From D towards DQG, one inequality at a time: cyclic CH₄SSi with C–H at 1.6 Å, (8e, 8o)

The model geometry is Cs, with these bond lengths in Å: C–S 1.87; Si–C 1.85; Si–S 2.10; C–H1, C–H2 1.09; Si–H3, Si–H4 1.48. Angles: H1–C–Si 120°, H3–Si–C 119°. Dihedrals: S–C–Si–H3 107°, H1–C–Si–S 105°. From there C–H1 and C–H2 are set to 1.6 Å, the pieces moving rigidly. H is the Coulomb Hamiltonian of 8 electrons in the 8 natural orbitals of a ¹A′ CASSCF/cc-pVDZ solution, with 16 inner orbitals (12 a′, 4 a″) kept full. This finite model is defined by its integrals in double precision, and its lower bounds say nothing about the continuum.

Orbitals (Cs labels; main atomic weights):
1 (a′): σ(Si–S); S 3p 67%, Si 3p 19%
2 (a′): σ(C–S); S 3p 53%, C 2p 38%
3 (a′): σ(C–H); H1/H2 1s 43%, C 2p 34%
4 (a″): σ(C–H); H1/H2 1s 53%, C 2p 46%
5 (a′): σ*(C–H); H1/H2 1s 55%, C 2s 21%
6 (a″): σ*(C–H); C 2p 50%, H1/H2 1s 47%
7 (a′): σ*(C–S); C 2p 43%, S 3p 39%
8 (a′): σ*(Si–S); S 3p 26%, Si 3p 26%, non-valence 26%

The determinant Φ with occupations |22220000⟩ lies at −726.4840 hartree. E is H's lowest singlet eigenvalue, in millihartree (mEh) from there, and −E will be called the correlation energy. Starting from the D lower bound, how much does each short violated inequality of type Q or G buy?

Energy bounds are rounded outwards (lower ones down, upper ones up). The gaps and percentages that follow come from the printed numbers.

⟨H⟩ is linear in the one- and two-electron density matrices (the moments), so its minimum under conditions that every state obeys is a lower bound, here certified in interval arithmetic. The minimizing moments are called the optimum. With annihilators a, occupations n = a†a and their total N, ⟨B†B⟩ ≥ 0 for any linear combination B of monomials aa (D), a†a† (Q) or a†a (G). The moments are spin-invariant, and obey the sum rules ⟨X(N − 8)⟩ = ⟨XS_z⟩ = 0 for X = 1 or a†a.

Full CI (924 ¹A′ functions) gives a state Ψ with the leading weights |22220000⟩ 0.894, |22111100⟩ 0.030, |22022000⟩ 0.013, |22200200⟩ 0.013, |22202000⟩ 0.010, |20220020⟩ 0.0096 and occupations 1.977, 1.961, 1.927, 1.914, 0.090, 0.069, 0.041, 0.020. Ψ proves E ≤ −112.11 and is numerically exact, so a lower bound's gap to that is its own slack. D gives E ≥ −2879.2, a gap of 2468% of the correlation energy, and DQG gives E ≥ −121.30 (8.2%, in 0.3 s). Each step below finds a few monomials that expose a violation in the last optimum, imposes the condition on all their combinations (a small block of its matrix), and minimizes again. Progress is given as a share of the way from D to DQG. Moments are uncertified, and those of the D optimum include the occupations 3.750, 0.273, 3.092, 0.000, 0.655, 0.000, 0.022, 0.206.

Step 1. The optimum violates G on orbitals 1 [σ(Si–S)] and 3 [σ(C–H)]. For B = a†₁↑a₃↓, B†B = (1−n₁↑)n₃↓ = n₃↓ − n₁↑n₃↓ has the mean 0.011 in Ψ, but −3.986 in that optimum. Then E ≥ −2546.5, up by 332.7, and 12% of the way.

Step 2. The optimum violates G on orbitals 2 [σ(C–S)] and 3 [σ(C–H)]. For B = a†₃↑a₂↓, B†B = n₂↓(1−n₃↑) = n₂↓ − n₂↓n₃↑ has the mean 0.034 in Ψ, but −2.589 in that optimum. Then E ≥ −2141.8, up by 404.7, and 27% of the way.

Step 3. The optimum violates G on orbitals 2 [σ(C–S)], 3 [σ(C–H)] and 7 [σ*(C–S)]. Take B₁ = a†₂↑a₃↓ and B₂ = a†₇↑a₃↓.
rounded mean of | Ψ | after step 2
B₁†B₁ = (1−n₂↑)n₃↓ = n₃↓ − n₂↑n₃↓ | 0.017 | −0.063
B₂†B₂ = n₃↓(1−n₇↑) = n₃↓ − n₃↓n₇↑ | 0.946 | −0.292
B₁†B₂ = −n₃↓a†₇↑a₂↑ | 0.000 | 1.076
The last column's −0.292 for B₂ is already impossible, and the cross term makes it worse. For B = B₁ − B₂, ⟨B†B⟩ = −0.063 − 0.292 − 2×1.076 = −2.507, against 0.963 in Ψ. Then E ≥ −2076.9, up by 64.9, and 29% of the way.

Step 4. The optimum violates G on orbitals 1 [σ(Si–S)], 3 [σ(C–H)] and 5 [σ*(C–H)]. Take B₁ = a†₃↑a₁↓ and B₂ = a†₅↑a₁↓.
rounded mean of | Ψ | after step 3
B₁†B₁ = n₁↓(1−n₃↑) = n₁↓ − n₁↓n₃↑ | 0.035 | −0.157
B₂†B₂ = n₁↓(1−n₅↑) = n₁↓ − n₁↓n₅↑ | 0.944 | −0.444
B₁†B₂ = −n₁↓a†₅↑a₃↑ | 0.000 | −1.254
The last column's −0.444 for B₂ is already impossible, and the cross term makes it worse. For B = B₁ + B₂, ⟨B†B⟩ = −0.157 − 0.444 − 2×1.254 = −3.109, against 0.979 in Ψ. Then E ≥ −1994.2, up by 82.7, and 32% of the way.

Step 5. The optimum violates G on orbitals 1 [σ(Si–S)] and 4 [σ(C–H)]. For B = a†₁↑a₄↓, B†B = (1−n₁↑)n₄↓ = n₄↓ − n₁↑n₄↓ has the mean 0.011 in Ψ, but −1.723 in that optimum. Then E ≥ −1847.3, up by 146.9, and 37% of the way.

Step 6. The optimum violates G on orbitals 1 [σ(Si–S)], 2 [σ(C–S)] and 4 [σ(C–H)]. Take B₁ = a†₁↑a₄↑ and B₂ = a†₂↓a₄↓.
rounded mean of | Ψ | after step 5
B₁†B₁ = (1−n₁↑)n₄↑ = n₄↑ − n₁↑n₄↑ | 0.011 | −0.034
B₂†B₂ = (1−n₂↓)n₄↓ = n₄↓ − n₂↓n₄↓ | 0.018 | −0.071
B₁†B₂ = a†₄↑a₁↑a†₂↓a₄↓ = −a†₂↓a†₄↑a₄↓a₁↑ | 0.000 | −0.961
The last column's −0.071 for B₂ is already impossible, and the cross term makes it worse. For B = B₁ + B₂, ⟨B†B⟩ = −0.034 − 0.071 − 2×0.961 = −2.027, against 0.029 in Ψ. Then E ≥ −1826.2, up by 21.1, and 38% of the way.

Step 7. The optimum violates Q on orbital 1 [σ(Si–S)]. For B = a†₁↑a†₁↓, B†B = (1−n₁↑)(1−n₁↓) = 1 − n₁↑ − n₁↓ + n₁↑n₁↓ has the mean 0.009 in Ψ, but −0.724 in that optimum. Then E ≥ −1797.0, up by 29.2, and 39% of the way.

Step 8. The optimum violates G on orbitals 2 [σ(C–S)] and 4 [σ(C–H)]. For B = a†₄↑a₂↓, B†B = n₂↓(1−n₄↑) = n₂↓ − n₂↓n₄↑ has the mean 0.041 in Ψ, but −0.954 in that optimum. Then E ≥ −1782.5, up by 14.5, and 40% of the way.

Step 9. The optimum violates G on orbitals 1 [σ(Si–S)], 2 [σ(C–S)] and 3 [σ(C–H)]. Take B₁ = a†₃↑a₂↑ and B₂ = a†₁↑a₂↑.
rounded mean of | Ψ | after step 8
B₁†B₁ = n₂↑(1−n₃↑) = n₂↑ − n₂↑n₃↑ | 0.035 | 0.086
B₂†B₂ = (1−n₁↑)n₂↑ = n₂↑ − n₁↑n₂↑ | 0.010 | −0.286
B₁†B₂ = −n₂↑a†₁↑a₃↑ | 0.000 | 0.878
The last column's −0.286 for B₂ is already impossible, and the cross term makes it worse. For B = B₁ − B₂, ⟨B†B⟩ = 0.086 − 0.286 − 2×0.878 = −1.956, against 0.045 in Ψ. Then E ≥ −1749.0, up by 33.5, and 41% of the way.

Step 10. The optimum violates G on orbitals 1 [σ(Si–S)] and 3 [σ(C–H)]. Take B₁ = a†₃↓a₁↓ and B₂ = a†₁↑a₃↑.
rounded mean of | Ψ | after step 9
B₁†B₁ = n₁↓(1−n₃↓) = n₁↓ − n₁↓n₃↓ | 0.036 | −0.164
B₂†B₂ = (1−n₁↑)n₃↑ = n₃↑ − n₁↑n₃↑ | 0.011 | −0.249
B₁†B₂ = a†₁↓a₃↓a†₁↑a₃↑ = a†₁↑a†₁↓a₃↓a₃↑ | 0.001 | −0.854
The last column's −0.249 for B₂ is already impossible, and the cross term makes it worse. For B = B₁ + B₂, ⟨B†B⟩ = −0.164 − 0.249 − 2×0.854 = −2.121, against 0.049 in Ψ. Then E ≥ −1729.7, up by 19.3, and 42% of the way.

Some later steps, taken in the same way:
step | type | the block's lowest eigenvalue | E ≥ | of the way | gap over −E
15 | Q | −0.50 | −1557.0 | 48% | 1289%
20 | Q | −0.33 | −1466.5 | 51% | 1208%
30 | Q | −0.26 | −1329.1 | 56% | 1086%
40 | Q | −0.18 | −1259.0 | 59% | 1023%

At step 10, withdrawing the block of step 1, 2, 3, 4, 5, 6, 7, 8, 9 or 10 would cost under 0.1, under 0.1, 148.3, 233.5, 32.9, 12.8, 54.2, 31.3, 50.6 or 19.3 mEh. After step 40, the whole matrices still have an eigenvalue of −0.92 in Q and −3.3 in G.